Power iteration with two-sided bounds for Rydberg atoms with blockade on a pentagonal prism

The bonds ⟨ij⟩ are 1–2, 1–5, 1–6, 2–3, 2–7, 3–4, 3–8, 4–5, 4–9, 5–10, 6–7, 6–10, 7–8, 8–9, 9–10. Each atom is 0 or 1 (excited, at energy δ), and bonded atoms are never both excited. Each allowed flip has amplitude −g. Enclose the lowest eigenvalue E₀ for
  (a) g = 1; δ = −3
  (b) g = 1; δ = 0
  (c) g = 1; δ = −2

Bounds are rounded outwards (lower ones down, upper ones up). Percentages come from the rounded numbers as printed.

(a) No off-diagonal element is positive, so by Perron–Frobenius some ground state is nonnegative and has every symmetry. Up to the site permutations (1 10 4 8 2 6 5 9 3 7) and (1 4)(2 3)(6 9)(7 8), the amplitudes (with their weights) are ψ₁ on 0000000000 (1), ψ₂ on 1000000000 (10), ψ₃ on 1010000000 (10), ψ₄ on 1000001000 (10), ψ₅ on 1000000100 (10), ψ₆ on 1010001000 (10), ψ₇ on 1010000010 (20), ψ₈ on 1010001010 (10). The weight w counts the configurations that share an amplitude. H is symmetric for the squared norm Σ wψ², and ⟨H⟩ = Σ wψ(Hψ)/Σ wψ². On the amplitudes, H acts as
  (Hψ)₁ = −10ψ₂
  (Hψ)₂ = −ψ₁ − 3ψ₂ − 2ψ₃ − 2ψ₄ − 2ψ₅
  (Hψ)₃ = −2ψ₂ − 6ψ₃ − ψ₆ − 2ψ₇
  (Hψ)₄ = −2ψ₂ − 6ψ₄ − 2ψ₆ − 2ψ₇
  (Hψ)₅ = −2ψ₂ − 6ψ₅ − 2ψ₇
  (Hψ)₆ = −ψ₃ − 2ψ₄ − 9ψ₆ − 2ψ₈
  (Hψ)₇ = −ψ₃ − ψ₄ − ψ₅ − 9ψ₇ − ψ₈
  (Hψ)₈ = −2ψ₆ − 2ψ₇ − 12ψ₈

For any positive ψ, E₀ lies between the least and the greatest ratio Hψ/ψ (Collatz–Wielandt), taken entry by entry. A well-chosen constant minus H amplifies the ground state, at least for the first few steps. Apply −7 − H repeatedly, removing common factors. Each row gives valid bounds, rounded outwards, with the first entry that sets each, and the best are kept:
ψ | Hψ | least ratio | greatest ratio
(1, 1, 1, 1, 1, 1, 1, 1) | (−10, −10, −11, −12, −10, −14, −13, −16) | −16.0000 (ψ₈) | −10.0000 (ψ₁)
(3, 3, 4, 5, 3, 7, 6, 9) | (−30, −36, −49, −62, −36, −95, −75, −134) | −14.8889 (ψ₈) | −10.0000 (ψ₁)
(9, 15, 21, 27, 15, 46, 33, 71) | (−150, −180, −268, −350, −186, −631, −431, −1010) | −16.6667 (ψ₁) | −12.0000 (ψ₂)
(87, 75, 121, 161, 81, 309, 200, 513) | (−750, −1038, −1585, −2134, −1036, −4250, −2676, −7174) | −13.9845 (ψ₈) | −8.6206 (ψ₁)
The last ψ has ⟨H⟩ = −67675620/4921549 ≤ −13.7508.

Hence −13.9845 ≤ E₀ ≤ −13.7508, a gap of 13% of the trial energy's depth below the best unsymmetrized configuration (at −12). Numerically (uncertified) E₀ ≈ −13.7793, so the lower bound has 88% of the slack.

(b) Now
  (Hψ)₁ = −10ψ₂
  (Hψ)₂ = −ψ₁ − 2ψ₃ − 2ψ₄ − 2ψ₅
  (Hψ)₃ = −2ψ₂ − ψ₆ − 2ψ₇
  (Hψ)₄ = −2ψ₂ − 2ψ₆ − 2ψ₇
  (Hψ)₅ = −2ψ₂ − 2ψ₇
  (Hψ)₆ = −ψ₃ − 2ψ₄ − 2ψ₈
  (Hψ)₇ = −ψ₃ − ψ₄ − ψ₅ − ψ₈
  (Hψ)₈ = −2ψ₆ − 2ψ₇

Apply −H repeatedly:
ψ | Hψ | least ratio | greatest ratio
(1, 1, 1, 1, 1, 1, 1, 1) | (−10, −7, −5, −6, −4, −5, −4, −4) | −10.0000 (ψ₁) | −4.0000 (ψ₅)
(10, 7, 5, 6, 4, 5, 4, 4) | (−70, −40, −27, −32, −22, −25, −19, −18) | −7.0000 (ψ₁) | −4.5000 (ψ₈)
(70, 40, 27, 32, 22, 25, 19, 18) | (−400, −232, −143, −168, −118, −127, −99, −88) | −5.8000 (ψ₂) | −4.8888 (ψ₈)
(400, 232, 143, 168, 118, 127, 99, 88) | (−2320, −1258, −789, −916, −662, −655, −517, −452) | −5.8000 (ψ₁) | −5.1363 (ψ₈)
The last ψ has ⟨H⟩ = −9548140/1758960 ≤ −5.4282.

Hence −5.8 ≤ E₀ ≤ −5.4282, a gap of 6.8% of the trial energy's depth below the best unsymmetrized configuration (at 0). Numerically E₀ ≈ −5.4374, so the lower bound has 98% of the slack.

(c) Now
  (Hψ)₁ = −10ψ₂
  (Hψ)₂ = −ψ₁ − 2ψ₂ − 2ψ₃ − 2ψ₄ − 2ψ₅
  (Hψ)₃ = −2ψ₂ − 4ψ₃ − ψ₆ − 2ψ₇
  (Hψ)₄ = −2ψ₂ − 4ψ₄ − 2ψ₆ − 2ψ₇
  (Hψ)₅ = −2ψ₂ − 4ψ₅ − 2ψ₇
  (Hψ)₆ = −ψ₃ − 2ψ₄ − 6ψ₆ − 2ψ₈
  (Hψ)₇ = −ψ₃ − ψ₄ − ψ₅ − 6ψ₇ − ψ₈
  (Hψ)₈ = −2ψ₆ − 2ψ₇ − 8ψ₈

Apply −5 − H repeatedly:
ψ | Hψ | least ratio | greatest ratio
(1, 1, 1, 1, 1, 1, 1, 1) | (−10, −9, −9, −10, −8, −11, −10, −12) | −12.0000 (ψ₈) | −8.0000 (ψ₅)
(5, 4, 4, 5, 3, 6, 5, 7) | (−40, −37, −40, −50, −30, −64, −49, −78) | −11.1429 (ψ₈) | −8.0000 (ψ₁)
(15, 17, 20, 25, 15, 34, 24, 43) | (−170, −169, −196, −250, −142, −360, −247, −460) | −11.3334 (ψ₁) | −9.4666 (ψ₅)
(95, 84, 96, 125, 67, 190, 127, 245) | (−840, −839, −996, −1302, −690, −1976, −1295, −2594) | −10.5878 (ψ₈) | −8.8421 (ψ₁)
The last ψ has ⟨H⟩ = −17229520/1656715 ≤ −10.3998.

Hence −10.5878 ≤ E₀ ≤ −10.3998, a gap of 7.8% of the trial energy's depth below the best unsymmetrized configuration (at −8). Numerically E₀ ≈ −10.4109, so the lower bound has 94% of the slack.